Weighted cluster bounds for the extended Hubbard model on a chain with four-rings, 7-rings and four sites per cell at n = 13/8

Spin-½ electrons move on an infinite one-dimensional lattice with sites A, B, C and D in each cell. Each cell's bonds, with the far end's cell offset in brackets, are of four types:
  α: A–B
  β: A–C, B–D
  γ: B–C(1), D–A(1)
  δ: C–D(1)
Each site has three bonds.

  H = Σ_bonds [−t T_ij + V n_i n_j] + Σ_sites U d_i,

with T_ij = Σ_σ (c†_iσ c_jσ + h.c.), n_i = n_i↑ + n_i↓ and d_i = n_i↑ n_i↓. Here t = 1, V = −0.5 and U = 2. There are n = 13/8 electrons per site, or 13/2 per cell, and e is the ground-state energy per site. How well do clusters of 2 to 8 sites bound e from below?

Bounds are rounded outwards (lower ones down, upper ones up), and levels are rounded down unless marked “about”; a tiny safety margin can shift even round values. Unless stated otherwise, gaps and percentages come from the printed numbers.

Single bonds. Sharing each site's terms equally among its bonds writes H − μ Σ n_i, with μ = 2, as a sum of two-site operators h.
  α, 1 per cell (1 = A, 2 = B): h = −T_12 − 0.5 n_1 n_2 + (2/3)(d_1 + d_2) − (2/3)(n_1 + n_2). With N = 0 to 4 electrons the lowest levels are 0, −5/3, −10/3, −10/3 and −10/3.
  β, 2 per cell (1 = A, 2 = C): the same h as α.
  γ, 2 per cell (1 = B, 2 = C): the same h as α.
  δ, 1 per cell (1 = C, 2 = D): the same h as α.
A cell has ⟨Σ n_i⟩ = 6.5, so e ≥ [−3.3334 + 2 × (−3.3334) + 2 × (−3.3334) − 3.3334 + 2 × 6.5]/4 = −1.7501.

Upper bounds come from trial states. Uncorrelated sites, filled at random so as to minimize just the on-site terms, have energy −187/256. A Hartree–Fock state with no appreciable local spins and about equal densities on equivalent sites gives e ≤ −1.5712. Matrix-product states of bond dimension 16, 40 and 100 give e ≤ −1.5683, −1.5847 and −1.5896. A gap is the distance from a lower bound to −1.5896, relative to the energy −187/256 + 1.5896 ≈ 0.8591 gained over the uncorrelated sites.

Anderson's clusters. Averaging a ground state over the lattice's symmetries keeps its energy and gives equivalent terms equal means. The equivalent sites are A ~ B and C ~ D. So if a cluster operator h has the same total coefficient, for each type of term, as one cell of H − μ Σ n_i, then 4e − 6.5μ = ⟨h⟩, which is at least the lowest level λ of h over all sectors of particle number and Sᶻ. Each bound has its own best μ, and a cluster's means refer to a mixture of the lowest states of h with the right density. Several clusters (I, II, …) may share h, and then their λ add. In equal sharing, each of them counts once for every symmetric copy that it has per cell. The table gives the lower bound on e when each total is shared equally, and when the shares are optimized. Sites are named by position, so B1 is site B of cell 1.
row | sites | shape | bonds | largest sector | equal weights | optimized | gap | seconds
(a) | A0 B0 C0; B0 C1 D2; B0 D0 A1 | path; path; path | 1α 1β; 1γ 1δ; 1β 1γ | 9 | −1.7546 | −1.7501 | 19% | 0.2
(b) | A0 B0 D0 C1; B0 A1 C1 D2 | star; star | 1α 1β 1γ; 1β 1γ 1δ | 36 | −1.7539 | −1.7501 | 19% | 0.1
(c) | B0 A1 B1 C1 D2; A0 B0 D0 A1 C1 | tree; 4-ring, one dangling site | 1α 1β 1γ 1δ; 1α 2β 2γ | 100 | −1.7524 | −1.7501 | 19% | 0.2
(d) | B0 D0 A1 B1 C1 D2 | 4-ring, two dangling sites | 1α 2β 2γ 1δ | 400 | −1.7136 | −1.7070 | 14% | 0.3
(e) | B0 D0 A1 B1 C1 D1 D2 | 4-ring, three dangling sites | 1α 3β 2γ 1δ | 1225 | −1.7027 | −1.6912 | 12% | 1
(f) | A0 B0 D0 A1 B1 C1 D2 | 4-ring, three dangling sites | 2α 2β 2γ 1δ | 1225 | −1.6916 | −1.6764 | 10% | 1
(g) | C0 A1 B1 D1 A2 B2 C2 D3 | 4-ring, four dangling sites | 2α 2β 2γ 2δ | 4900 | −1.6641 | −1.6439 | 6.3% | 8

Number the sites as listed, from 1. Row (d) has bonds α 34, β 12 35, γ 15 23, δ 56. Its optimized weights, at μ = 0.9, round to
  h = −T_34 − 0.42 T_12 − 1.58 T_35 − T_15 − T_23 − T_56 + 0.99 d_1 + 2.44 d_3 + 0.57 d_4 + 0.99 d_2 + 2.44 d_5 + 0.57 d_6 − 0.5 n_3 n_4 − 0.22 n_1 n_2 − 0.78 n_3 n_5 − 0.5 n_1 n_5 − 0.5 n_2 n_3 − 0.5 n_5 n_6 − 0.22 n_1 − 1.59 n_3 + 0.01 n_4 − 0.22 n_2 − 1.6 n_5 + 0.02 n_6.
With 0, 1, 2, … electrons the lowest levels are about 0.00, −3.76, −7.24, −8.73, −10.18, −11.17, −11.99, −12.32, −12.60, −12.679, −12.678, −11.94, −11.20. The proved minimum gives e ≥ [−12.6790 + 0.9 × 6.5]/4 ≥ −1.7073. A separate certificate, not shown, has less rounded coefficients, and its own minimum over all particle numbers gives −1.7070.

Row (f) has bonds α 12 45, β 23 46, γ 26 34, δ 67. In its certificate, at μ = 0.89, h is the sum over rows of the coefficient times the average of the operators.
operators | equal share | mean at equal shares (uncertified) | optimized coefficient, rounded
T_ij on α bonds, total −1:
  T_12 | 1/2 | 0.60 | −0.5
  T_45 | 1/2 | 0.60 | −0.5
T_ij on β bonds, total −2:
  T_23 | 1/2 | 0.64 | −0.63
  T_46 | 1/2 | 0.65 | −1.37
T_ij on γ bonds, total −2:
  T_26 | 1/2 | 0.65 | −1.37
  T_34 | 1/2 | 0.64 | −0.63
d_i on A and B, total 4:
  d_1 | 1/4 | 0.52 | 0.07
  d_2 | 1/4 | 0.69 | 1.93
  d_4 | 1/4 | 0.69 | 1.93
  d_5 | 1/4 | 0.52 | 0.07
d_i on C and D, total 4:
  d_3 | 1/3 | 0.69 | 0.84
  d_6 | 1/3 | 0.67 | 2.51
  d_7 | 1/3 | 0.67 | 0.65
n_i n_j on α bonds, total −0.5:
  n_1 n_2 | 1/2 | 2.48 | −0.25
  n_4 n_5 | 1/2 | 2.48 | −0.25
n_i n_j on β bonds, total −1:
  n_2 n_3 | 1/2 | 2.74 | −0.31
  n_4 n_6 | 1/2 | 2.71 | −0.69
n_i n_j on γ bonds, total −1:
  n_2 n_6 | 1/2 | 2.71 | −0.69
  n_3 n_4 | 1/2 | 2.74 | −0.31
n_i on A and B, total −1.78:
  n_1 | 1/4 | 1.51 | 0.19
  n_2 | 1/4 | 1.67 | −1.08
  n_4 | 1/4 | 1.67 | −1.08
  n_5 | 1/4 | 1.51 | 0.19
n_i on C and D, total −1.78:
  n_3 | 1/3 | 1.67 | −0.11
  n_6 | 1/3 | 1.65 | −1.7
  n_7 | 1/3 | 1.66 | 0.03
The terms that leave no choice add −T_67 − 0.5 n_6 n_7.
The levels are about 0.00, −3.63, −6.98, −8.57, −9.73, −10.76, −11.83, −12.15, −12.36, −12.486, −12.484, −12.491, −12.490, −11.81, −11.12. The proved minimum gives e ≥ [−12.4906 + 0.89 × 6.5]/4 = −1.6764. Equal weights let ⟨d_4⟩ exceed ⟨d_5⟩ by 0.17, and the optimum brings both to about 0.64.

Reweighting (f) gains 0.0152, or 15% of its gap at equal weights. By the unrounded bounds of separate runs, reweighting only d_i gives 66% of that gain, only n_i gives 53%, only T_ij gives under 1% and only n_i n_j gives under 1%. Reweighting all but d_i gives 54%, all but n_i gives 69%, all but T_ij gives 96% and all but n_i n_j gives 99%.

The gap 0.0868 of (f) splits among the terms of H by the difference of their uncertified means:
term | coefficient per site | mean in the bound | in the best trial state | part of the gap
T_ij on α bonds | −0.25 | 0.5463 | 0.5841 | −0.0095
T_ij on β bonds | −0.5 | 0.7072 | 0.6645 | 0.0214
T_ij on γ bonds | −0.5 | 0.7072 | 0.6623 | 0.0225
T_ij on δ bonds | −0.25 | 0.7310 | 0.4866 | 0.0611
d_i on A and B | 1 | 0.6440 | 0.6373 | −0.0067
d_i on C and D | 1 | 0.6472 | 0.6540 | 0.0068
n_i n_j on α bonds | −0.125 | 2.6091 | 2.5764 | 0.0041
n_i n_j on β bonds | −0.25 | 2.5844 | 2.5926 | −0.0021
n_i n_j on γ bonds | −0.25 | 2.5844 | 2.5936 | −0.0023
n_i n_j on δ bonds | −0.125 | 2.5821 | 2.6507 | −0.0086
These approximate parts add up to 0.0867.

Result: −1.6439 ≤ e ≤ −1.5896, a gap of 6.3%. The lower bound comes from row (g), by a separate certificate that is not shown. The best mean-field energy found, −1.5712, is too high by 0.0184 to 0.0727.